Raising a 2-RDM bound without knowing the answer: one C=C bond and one C–H σ bond of the molecule C=CC(C)F

The molecule C₄H₇F (SMILES C=CC(C)F, with its heavy atoms numbered from the left). Bond lengths in Å: C1–C2 1.32; C1–H6 1.08. We keep 6 electrons in 6 localized RHF/6-31G orbitals, and freeze the other 34. Filled in the mean field: 1 = σ(C1–C2), 2 = σ(C1–H6), 3 = π(C1–C2). Empty: 4 = π*(C1–C2), 5 = σ*(C1–H6), 6 = σ*(C1–C2).

H = Σ h_pq E_pq + ½ Σ (pq|rs)(E_pq E_rs − δ_qr E_ps), where E_pq = a_p†a_q + b_p†b_q, and a and b annihilate up and down electrons. Our bounds are for this finite model, defined by these rounded integrals, with h_pq = h_qp, (pq|rs) = (qp|rs) = (rs|pq) and all others zero. Repulsion integrals under 8 were replaced by their mean field. All energies are in millihartree.
h11 = −3434, h22 = −2913, h33 = −2530, h44 = −2319, h55 = −2028, h66 = −2108, h12 = −128, h15 = −37, h16 = −158, h25 = −330, h26 = −75, h34 = −200, h45 = −1, h46 = 8, h56 = −50
(11|11) = 761, (11|22) = 412, (11|33) = 513, (11|44) = 522, (11|55) = 425, (11|66) = 683, (22|22) = 690, (22|33) = 371, (22|44) = 395, (22|55) = 644, (22|66) = 424, (33|33) = 449, (33|44) = 465, (33|55) = 370, (33|66) = 495, (44|44) = 505, (44|55) = 395, (44|66) = 528, (55|55) = 649, (55|66) = 436, (66|66) = 667
(12|12) = 15, (13|13) = 63, (14|14) = 25, (15|15) = 19, (16|16) = 144, (23|23) = 19, (24|24) = 25, (25|25) = 159, (26|26) = 21, (34|34) = 139, (35|35) = 12, (36|36) = 27, (45|45) = 18, (46|46) = 42, (56|56) = 23
(11|15) = −10, (11|25) = 105, (11|26) = 32, (22|12) = 23, (22|15) = 27, (22|16) = 85, (22|34) = 111, (33|25) = 75, (33|26) = 16, (44|25) = 87, (44|26) = 14, (44|34) = −8, (55|12) = 16, (55|15) = 20, (55|16) = 92, (55|25) = −10, (55|34) = 107, (66|15) = −9, (66|25) = 109, (66|26) = 22
(12|15) = 16, (12|16) = 12, (12|26) = 12, (12|34) = 11, (12|56) = 14, (13|23) = 12, (13|24) = 18, (13|35) = 8, (13|45) = 12, (13|46) = 47, (14|23) = 9, (14|36) = 26, (15|26) = 12, (15|56) = 18, (16|25) = 38, (16|26) = −10, (16|34) = 108, (16|56) = −9, (23|24) = 21, (23|35) = 13, (23|36) = 8, (23|45) = 16, (23|46) = 8, (24|35) = 15, (24|45) = 19, (24|46) = 13, (25|34) = 36, (25|56) = −10, (26|34) = −12, (26|56) = 18, (34|56) = −8, (35|45) = 14, (45|46) = 9

We want a good lower bound on the energy E of the lowest singlet, and will compare with a trial state only at the end. The variational 2-RDM (two-electron reduced density matrix) lower bound, or bootstrap, is a semidefinite program. Its unknowns are the one- and two-body moments (expectation values), and it minimizes ⟨H⟩ under conditions that the true state meets. The moments that it finds, the minimizer, need not be those of any state. They can be taken real, and averaged over spin rotations. We start with the sum rules ⟨N⟩ = 6, ⟨E_pq N⟩ = 6⟨E_pq⟩ and ⟨S²⟩ = 0, and with ⟨O†O⟩ ≥ 0 for every O that removes two electrons (the P condition), adds two (Q) or moves one (G). At each step we try further conditions, going on to larger ones, up to a limit, if none gains much. We shortlist them by their results, and from that list keep the cheapest that gains at least half as much as the best.

For orbital 1, say, α1 = a1†a1, β1 = b1†b1, α1′ = 1 − α1, n1 = E11, m1 = 2 − n1, S1 is its spin, and z1, s1 and d1 project on zero, single and double occupation. Numbers are computed in floating point unless they are called proved. Proved bounds are rounded outwards. Unproved energies and gains can be off by 1 in their last digit, as we round them so that they add up. Working uses the printed numbers, an expectation value given without working uses the unrounded moments, and a 0 may be a small number rounded.

Step 1. P, Q and G give −10936.873. We show a few of the moments, rounded, in units of 10⁻⁴.
moment | meaning | minimizer
n4 | electrons in π*(C1–C2) | 778
m3 | holes in π(C1–C2) | 770
m2 | holes in σ(C1–H6) | 208
m3n4 | holes in π(C1–C2) times electrons in π*(C1–C2) | 1459
m2n5 | holes in σ(C1–H6) times electrons in σ*(C1–H6) | 399
m1n6 | holes in σ(C1–C2) times electrons in σ*(C1–C2) | 226
S1·S6 | spin correlation of σ(C1–C2) and σ*(C1–C2) | −47
S4·S6 | spin correlation of π*(C1–C2) and σ*(C1–C2) | −47
S1·S3 | spin correlation of σ(C1–C2) and π(C1–C2) | −41
E43² | a pair from π(C1–C2) to π*(C1–C2) | −3574
E52² | a pair from σ(C1–H6) to σ*(C1–H6) | −1888
E61E43 | electrons from σ(C1–C2) to σ*(C1–C2) and from π(C1–C2) to π*(C1–C2) | −1620

Erdahl's T1 condition is ⟨O†O + OO†⟩ ≥ 0 for any sum O of products of three annihilators. The three-body terms cancel. T2 is like T1, but for products of a creator followed by two annihilators. The negative eigenvalues of the whole T1 matrix, over spin orbitals, add up to −639 in those units, with most weight on products of the orbitals 245 (10%), 235 (10%), 136 (6%) and 125 (6%). Those of T2 add up to −3215, led by 3†25 (5%), 4†25 (5%), 3†34 (3%) and 2†24 (3%).

To find the numbered tests, we scan thousands of simple inequalities at the minimizer, and pick a few that it breaks, favouring short ones with a large estimated gain.

(1) W = 2 S4·S5 − S1·S5 vanishes unless σ*(C1–H6) has an unpaired electron. If only orbital 4 has one too, W ≥ −3/2, and if only 1 has, W ≥ −¼. If both have, W is ¼ in the quartet and −¼ ± ½√7 in the doublets. So, rounding down, W ≥ −(13/8) s5.
⟨(13/8) s5 + 2 S4·S5 − S1·S5⟩ = (13/8)(7) + 2(−14) − 5 ≈ −21.6, which is impossible.

(2) An odd number of electrons in π*(C1–C2) leaves a net spin. With Y = n4 − 1 and T = S4 + 2 S5, Y + 2Tz is odd, so its square is at least 1, and averaging over rotations gives 3Y² + 4T² ≥ 3.
⟨Y²⟩ = ⟨1 − n4 + 2 d4⟩ = 10000 − 778 + 2(342) = 9906
⟨T²⟩ = ⟨¾ s4 + 3 s5 + 4 S4·S5⟩ = ¾(94) + 3(7) + 4(−14) = 35.5
⟨3Y² + 4T² − 3⟩ = 3(9906) + 4(35.5) − 30000 = −140, which is impossible.

Braces limit O to some orbitals. Three sets in braces give the orbitals for each of O's three factors. Doublet or quartet limits O to that spin. We can ask that a few orbitals have a positive reduced density matrix, with only the electron numbers and spins that the other orbitals can complete. Its higher moments are new unknowns, shared with any other condition on those orbitals.
A condition's cost is its number of Lagrange multipliers: one for an equation or inequality, and r(r + 1)/2 for each spin block with r rows, which makes 2034 for P, Q and G. Its least eigenvalue is that of its matrix at the current minimizer, in the moments' units, with a row for each distinct product of operators. Its gain is the rise in the bound when we add it and solve again. A density matrix has a row for each allowed state. Higher moments are chosen to make the least eigenvalue as large as possible, even where kept conditions share them.
To search for good orbitals for a type of condition, we estimate the gains of many choices, solve with up to three of the most promising, and list the best. Other candidates may just take the orbitals of a numbered test. In all we solve with 12 conditions, and list 7.
condition | cost | least eigenvalue | gain
(1) alone | 1 | – | 0.119
density matrix of {4,5} | 15 | −1.4 | 0.073
(2) for every choice of orbitals | 30 | – | 0.078
doublet T1 on {2,3}{2,3}{4,5} | 36 | −21 | 0.636
T1 on {2,4,5} | 37 | −6.9 | 0.222
quartet T2 on {1,4,6} | 45 | −7.2 | 0.269
T2 on {2}†{3,4}{2,5,6} | 99 | −18 | 0.527
We keep doublet T1 on {2,3}{2,3}{4,5}, and the bound rises to −10936.237.

Step 2. From here on we mostly pick moments that have changed a lot, or that a test below depends on.
moment | meaning | last minimizer | minimizer
m2 | holes in σ(C1–H6) | 208 | 201
S2·S3 | spin correlation of σ(C1–H6) and π(C1–C2) | −9 | −21
S4·S5 | spin correlation of π*(C1–C2) and σ*(C1–H6) | −14 | −25
S4·S6 | spin correlation of π*(C1–C2) and σ*(C1–C2) | −47 | −54
E61E43 | electrons from σ(C1–C2) to σ*(C1–C2) and from π(C1–C2) to π*(C1–C2) | −1620 | −1658

The negative eigenvalues of T1 add up to −665, led by 245 (14%), 136 (12%), 235 (6%) and 346 (6%). Those of T2 add up to −3160, led by 3†25 (4%), 4†16 (4%), 2†24 (3%) and 2†23 (3%).

(3) The spin of σ*(C1–C2) can't pair fully with σ(C1–C2) and π*(C1–C2) at once. They have spin j ≤ 1, and its product with a spin ½ is at least −(j + 1)/2. So S6·(S1 + S4) ≥ −s6.
⟨s6 + S1·S6 + S4·S6⟩ = 83 + (−49) + (−54) = −20, which is impossible.

(4) This tests the amplitude for moving two electrons from σ(C1–H6) and π*(C1–C2) to π(C1–C2) and σ*(C1–H6) with the T2 operators u = b2†a2a5 and v = b3†a2a4, writing (u,v) for ⟨u†v + vu†⟩.
(u,u) = ⟨α2β2′α5 + α2′β2α5′⟩ = ⟨½ m2 − z2 + ⅔ S2·S5⟩ = ½(201) − 93 + ⅔(−1) ≈ 6.8
(v,v) = ⟨α2β3′α4 + α2′β3α4′⟩ = ⟨½ m2 − ¼ m2m3 − ¼ m2n4 + ¼ m3n4 + ⅓ S2·S3 + ⅓ S2·S4 + ⅓ S3·S4⟩ = ½(201) − ¼(111) − ¼(99) + ¼(1420) + ⅓(−21) + ⅓(7) + ⅓(−38) ≈ 386
(u,v) = ⟨−a5†b3†b2a4⟩ = ⟨−⅓ E32E54 − ⅙ E52E34⟩ = −⅓(−326) − ⅙(156) ≈ 83
For O = 7u − v, (O,O) = 49(6.8) + 386 − 14(83) ≈ −443, which is impossible.

(5) The spin of π(C1–C2) can couple to σ(C1–H6) only while that holds one electron, and S2·S3 is −¾ in a singlet and ¼ in a triplet. So S2·S3 ≥ −¾ s2.
⟨¾ s2 + S2·S3⟩ = ¾(15) + (−21) = −9.75, which is impossible.

T2′ extends T2 by letting each of its two squares add its own single annihilators, on any of the same orbitals, to O. A triangle inequality says that the probabilities of an occupation pattern on three spin orbitals and of its opposite have a nonnegative sum.
We solve with 23 conditions, and list 12. From a long list like this one we also drop some at random, but never the best of all.
condition | cost | least eigenvalue | gain
(4) with any coefficients | 3 | −10 | 0.433
density matrix of {2,3} | 15 | −1.6 | 0.152
(5) for every choice of orbitals | 30 | – | 0.206
T2 on {2,3}†{2}{4,5} | 46 | −10 | 0.433
(3) for every choice of orbitals | 60 | – | 0.474
T2′ on {2,3} | 81 | −6.5 | 0.152
T2 on {2}†{3,4}{2,5,6} | 99 | −21 | 0.424
density matrix of {1,4,6} | 105 | −0.94 | 0.576
T1 on {1,2,5,6} | 220 | −15 | 0.871
quartet T2 on {2,3,4,5} | 300 | −16 | 0.904
doublet T1 on {5,6}{1,2,3}{4,5,6} | 300 | −19 | 0.996
all triangle inequalities | 440 | −11 | 0.401
We keep the density matrix of {1,4,6}, and the bound rises to −10935.661.

Step 3.
moment | meaning | last minimizer | minimizer
m2 | holes in σ(C1–H6) | 201 | 196
m2n4 | holes in σ(C1–H6) times electrons in π*(C1–C2) | 99 | 106
S4·S6 | spin correlation of π*(C1–C2) and σ*(C1–C2) | −54 | −34
S5·S6 | spin correlation of σ*(C1–H6) and σ*(C1–C2) | 11 | −3
E51E62 | electrons from σ(C1–C2) to σ*(C1–H6) and from σ(C1–H6) to σ*(C1–C2) | 83 | −42

The negative eigenvalues of T1 add up to −535, led by 245 (15%), 136 (8%), 125 (8%) and 235 (7%). Those of T2 add up to −2543, led by 3†25 (4%), 4†34 (4%), 2†24 (3%) and 2†23 (3%).

(6) An odd number of electrons in σ(C1–H6), π*(C1–C2) and σ*(C1–H6) leaves a net spin. With Y = m2 − n4 − n5 + 1 and T = S2 − S4 − S5, Y + 2Tz is odd, so 3Y² + 4T² ≥ 3.
⟨Y²⟩ = ⟨1 + 3 m2 − n4 − n5 + 2 z2 + 2 d4 + 2 d5 − 2 m2n4 − 2 m2n5 + 2 n4n5⟩ = 10000 + 3(196) − 758 − 192 + 2(90) + 2(338) + 2(89) − 2(106) − 2(366) + 2(83) = 9894
⟨T²⟩ = ⟨¾ s2 + ¾ s4 + ¾ s5 − 2 S2·S4 − 2 S2·S5 + 2 S4·S5⟩ = ¾(16) + ¾(83) + ¾(14) − 2(8) − 2(−2) + 2(−14) ≈ 45
⟨3Y² + 4T² − 3⟩ = 3(9894) + 4(45) − 30000 = −138, which is impossible.

(7) W = 2 S2·S3 + S1·S2 vanishes unless σ(C1–H6) has an unpaired electron. If only orbital 3 has one too, W ≥ −3/2, and if only 1 has, W ≥ −¾. If both have, W is ¾ in the quartet and −¾ ± ½√3 in the doublets. So, rounding down, W ≥ −(13/8) s2.
⟨(13/8) s2 + 2 S2·S3 + S1·S2⟩ = (13/8)(16) + 2(−19) + (−4) = −16, which is impossible.

We solve with 29 conditions, and list 12.
condition | cost | least eigenvalue | gain
(6) for every choice of orbitals | 60 | – | 0.066
density matrix of {1,2,3} | 105 | −0.44 | 0.183
density matrix of {2,4,5} | 105 | −0.70 | 0.141
(7) for every choice of orbitals | 120 | – | 0.101
doublet T1 on {1,2}{5,6}{1,2,4} | 136 | −13 | 0.477
T1 on {1,2,5,6} | 220 | −14 | 0.508
density matrices of all pairs | 225 | −2.1 | 0.092
quartet T2 on {1,2,3,6} | 300 | −10 | 0.323
T2 on {2,5}†{3,4}{2,5,6} | 378 | −22 | 0.515
T1 on {1,2,4,5,6} | 875 | −14 | 0.976
quartet T2 on {2,3,4,5,6}†{1,3,4,6}{2,3,4,6} | 1275 | −19 | 1.002
doublet T1 on {1,2,3}{4,5,6}{1,2,3,4,6} | 1326 | −26 | 1.598
We keep T1 on {1,2,4,5,6}, and the bound rises to −10934.685.

Step 4.
moment | meaning | last minimizer | minimizer
m2m3 | holes in σ(C1–H6) times holes in π(C1–C2) | 112 | 61
n5n6 | electrons in σ*(C1–H6) times electrons in σ*(C1–C2) | 78 | 27
S4·S6 | spin correlation of π*(C1–C2) and σ*(C1–C2) | −34 | −35
S5·S6 | spin correlation of σ*(C1–H6) and σ*(C1–C2) | −3 | −5
E53² | a pair from π(C1–C2) to σ*(C1–H6) | 162 | −133

The negative eigenvalues of T1 add up to −229, led by 245 (13%), 235 (10%), 146 (8%) and 346 (7%). Those of T2 add up to −1134, led by 4†34 (5%), 3†34 (4%), 5†45 (3%) and 4†36 (3%).

(8) This tests the amplitude for moving an electron from σ(C1–C2) to σ(C1–H6) with the T2 operators u = b6†a1a6, v = b4†a1a4, w = b5†a1a5 and x = b6†a2a6.
(u,u) = ⟨α1α6β6′ + α1′α6′β6⟩ = ⟨½ n6 − d6 + ⅔ S1·S6⟩ = ½(156) − 37 + ⅔(−47) ≈ 9.7
(v,v) = ⟨α1α4β4′ + α1′α4′β4⟩ = ⟨½ n4 − d4 + ⅔ S1·S4⟩ = ½(761) − 339 + ⅔(19) ≈ 54
(w,w) = ⟨α1α5β5′ + α1′α5′β5⟩ = ⟨½ n5 − d5 + ⅔ S1·S5⟩ = ½(183) − 82 + ⅔(5) ≈ 12.8
(x,x) = ⟨α2α6β6′ + α2′α6′β6⟩ = ⟨½ n6 − d6 + ⅔ S2·S6⟩ = ½(156) − 37 + ⅔(4) ≈ 44
(u,v) = ⟨−a4†b6†b4a6⟩ = ⟨⅔ S4·S6⟩ = ⅔(−35) ≈ −23.3
(u,w) = ⟨−a5†b6†b5a6⟩ = ⟨⅔ S5·S6⟩ = ⅔(−5) ≈ −3.3
(u,x) = ⟨a2†a1α6 − a2†a1β6⟩ = ⟨−⅙ E21n6 − ⅓ E61E26⟩ = −⅙(32) − ⅓(−37) = 7
(v,w) = ⟨−a4†b5†b4a5⟩ = ⟨⅔ S4·S5⟩ = ⅔(−8) ≈ −5.3
(v,x) = 0
(w,x) = 0
For O = 12u + 6v + 5w − 2x, (O,O) = 144(9.7) + 36(54) + 25(12.8) + 4(44) + 144(−23.3) + 120(−3.3) − 48(7) + 60(−5.3) − 24(0) − 20(0) ≈ −568, which is impossible.

We solve with 15 conditions, and list 9.
condition | cost | least eigenvalue | gain
(8) alone | 1 | – | 0.185
density matrices of all pairs | 225 | −0.23 | 0.002
doublet T1 on {1,6}{1,3,4,5}{3,4,5,6} | 528 | −12 | 0.374
T2′ on {2,3,6} | 606 | −6.9 | 0.064
T2 on {4,5,6}†{1,2}{4,5,6} | 837 | −3.4 | 0.322
T1 on {1,2,3,4,6} | 875 | −14 | 0.606
density matrices of {1,2,3,6} and {2,3,4,5} | 1720 | −0.42 | 0.870
all of T1 | 2695 | −19 | 1.381
quartet T2 | 4095 | −15 | 1.356
The last addition has cut the gain of the density matrices of all pairs from 0.092 to 0.002. We keep the density matrices of {1,2,3,6} and {2,3,4,5}, and the bound rises to −10933.815.

Step 5.
moment | meaning | last minimizer | minimizer
m2m3 | holes in σ(C1–H6) times holes in π(C1–C2) | 61 | 34
m2n4 | holes in σ(C1–H6) times electrons in π*(C1–C2) | 84 | 44
n4n5 | electrons in π*(C1–C2) times electrons in σ*(C1–H6) | 59 | 31
E52² | a pair from σ(C1–H6) to σ*(C1–H6) | −1760 | −1764
E64² | a pair from π*(C1–C2) to σ*(C1–C2) | 76 | 64

The negative eigenvalues of T1 add up to −131, led by 146 (11%), 136 (10%), 346 (9%) and 134 (8%). Those of T2 add up to −585, led by 4†34 (6%), 3†14 (6%), 4†36 (6%) and 3†34 (5%).

We solve with 9 conditions, and list 7.
condition | cost | least eigenvalue | gain
density matrix of {1,3,4,6} | 860 | −0.34 | 0.381
quartet T2 on {1,2,3,4}†{1,3,4,5,6}{2,3,4,5,6} | 1830 | −8.0 | 0.459
doublet T1 | 2485 | −12 | 0.651
all of T1 | 2695 | −12 | 0.673
T2 on {1,3,4,5,6}†{1,3,4}{1,2,3,4,6} | 6600 | −14 | 0.362
T2′ on {1,2,3,4,6} | 10455 | −20 | 0.534
all of T2 | 27531 | −19 | 1.154
We keep doublet T1, and the bound rises to −10933.164.

Step 6.
moment | meaning | last minimizer | minimizer
m3 | holes in π(C1–C2) | 738 | 716
S1·S3 | spin correlation of σ(C1–C2) and π(C1–C2) | −29 | −36
S4·S6 | spin correlation of π*(C1–C2) and σ*(C1–C2) | −28 | −36
E31E64 | electrons from σ(C1–C2) to π(C1–C2) and from π*(C1–C2) to σ*(C1–C2) | −340 | −347
E41E63 | electrons from σ(C1–C2) to π*(C1–C2) and from π(C1–C2) to σ*(C1–C2) | 164 | 119

The negative eigenvalues of T2 add up to −83, led by 4†34 (12%), 3†34 (7%), 5†25 (4%) and 6†16 (4%).

condition | cost | least eigenvalue | gain
all triangle inequalities | 440 | 1.3 | 0.000
quartet T2 | 4095 | −0.76 | 0.055
all of T2 | 27531 | −6.5 | 0.504
all of T2′ | 30201 | −11 | 0.504
We keep all of T2, and the bound rises to −10932.660.

We stop here, as the conditions have grown too costly.

How much is still missing? The bound has risen by 4.213, while the sum of T2's negative eigenvalues, in units of 10⁻⁴, has gone from −3215 to 0. But that sum can't see what T2 itself misses, so a small one doesn't mean a small gap. To know, we need an upper bound.
A configuration lists the number of electrons in each orbital. The upper bound comes from a trial state, here the lowest singlet eigenvector, at −10932.574. Its main configurations, with their weights rounded down, are 222000 94.8%, 220200 3.0%, 121101 0.76%, 202020 0.73%, 022002 0.24%, 211110 0.16%. So the gap was 4.299 and is now 0.086, with 98% of it closed.

These six additions cost 32752. Leaving out each addition in turn would lose 0.000, 0.000, 0.000, 0.000, 0.001 and 0.504. So the density matrices of {1,2,3,6} and {2,3,4,5}, for one, could now be dropped. For comparison, P, Q and G would leave 0.730 with all of T1 at a cost of 2695, or 0.087 with all of T2′ at a cost of 30201.

For the conditions that we kept, the Lagrange multipliers write H as a constant plus terms with nonnegative expectation values (a sum-of-squares certificate, too long to print). Rounding them and the trial state, checking in exact arithmetic and rounding the result outwards proves −10932.661 ≤ E ≤ −10932.574.
Evaluating the certificate in the trial state shows where the remaining gap is, rounded so as to add up: 0.001 in P, 0.001 in Q, 0.050 in G and 0.034 in all of T2. The other conditions have under 0.001 each.